Frustrating spins 1 on a centred tetrahedron

All 5 sites have spin s = 1. H = Σ J Sᵢ·Sⱼ over 10 bonds:
J = 2 on 3–4
J = 1 on 1–4, 2–4, 4–5
J = x on 1–2, 1–3, 1–5, 2–3, 2–5, 3–5
As x rises from 0, bound the first point x* at which the ground state's total spin changes.

Bounds are rounded outwards (lower ones down, upper ones up), and the intercepts and slopes of the states' lines are rounded up. Percentages come from the printed bounds.

Write H = A + xB. For x ≤ 0, Lieb–Mattis applies to the sublattices {1,2,3,5} and {4}, of spins 4×1 = 4 and 1, so S = 3. Let E be the lowest energy with S = 3, and F that of the other 5 sectors. Certified diagonalization (<0.1 s) gives, at x = 0:
S | multiplets | energy ≥ | slope ⟨B⟩ ≤
0 | 6 | −4.001 | −2.999
1 | 15 | −4.646 | −1.105
2 | 15 | −5.486 | 1.886
3 | 10 | −6.391 | 5.890
4 | 4 | −1.450 | 5.838
5 | 1 | 4.999 | 6.001

Split B into solvable pieces, with S(…) summing spins:
  0.5 S(1,2,3,5)² ≥ 0
Subtract the squares' s(s+1) terms, 2×2 = 4. So B ≥ −4. By Weyl, F ≥ −5.486 − 4x while E's state at x = 0 gives E ≤ −6.39 + 5.89x, so x* ≥ 0.904/9.89 ≥ 0.0914.

E and F are concave, so they lie above their chords and below their states' lines ⟨A⟩ + x⟨B⟩. The spin holds while one of E's lines is under F's chords, and has changed once one of F's lines is under E's chords. A coarse scan first finds the spin changed at x = 0.5, so start there.
x = 0.5: E ≥ −3.483 with line −6.327 + 5.69x, and F ≥ −5.501 (S = 0) with line −3.999 − 2.999x.
  −6.39 + 5.89x minus F's chord is −0.904 at 0 and 2.056 at 0.5, so x* ≥ 0.5×0.904/2.96 ≥ 0.152.
  S = 2's line from x = 0, −5.485 + 1.886x, minus E's chord is 0.906 at 0 and −1.059 at 0.5, so x* ≤ 0.5×0.906/1.965 ≤ 0.231.
x = 0.2: E ≥ −5.217 with line −6.385 + 5.844x, and F ≥ −5.113 (S = 2) with line −5.48 + 1.841x.
  [0, 0.2] is safe: at worst, at 0.2, −5.216 < −5.113.
  −6.385 + 5.844x minus F's chord is −0.1032 at 0.2 and 2.038 at 0.5, so x* ≥ 0.2 + 0.3×0.1032/2.1412 ≥ 0.214.
  −5.48 + 1.841x minus E's chord is 0.1052 at 0.2 and −1.0765 at 0.5, so x* ≤ 0.2 + 0.3×0.1052/1.1817 ≤ 0.227.
x = 0.23: E ≥ −5.0418 with line −6.3836 + 5.8344x, and F ≥ −5.0573 (S = 2) with line −5.4784 + 1.8312x.
  −6.3836 + 5.8344x minus F's chord is −0.10372 at 0.2 and 0.015612 at 0.23, so x* ≥ 0.2 + 0.03×0.10372/0.119332 ≥ 0.2260.
  −5.4784 + 1.8312x minus E's chord is 0.10484 at 0.2 and −0.015424 at 0.23, so x* ≤ 0.2 + 0.03×0.10484/0.120264 ≤ 0.2262.

So 0.2260 ≤ x* ≤ 0.2262. The width is 0.088% of the lower end, and Weyl's bound reached 40% of that end. To first order in x, S = 2 would cross at (−5.486 + 6.391)/(5.89 − 1.886) ≈ 0.226. Classical spins start to cant near 0.250. Further diagonalization finds a ground state with S = 2 at x = 0.227; S = 0 at x = 0.5, 1, 1.5, 2 and 3; S = 1 at x = 5 and 10.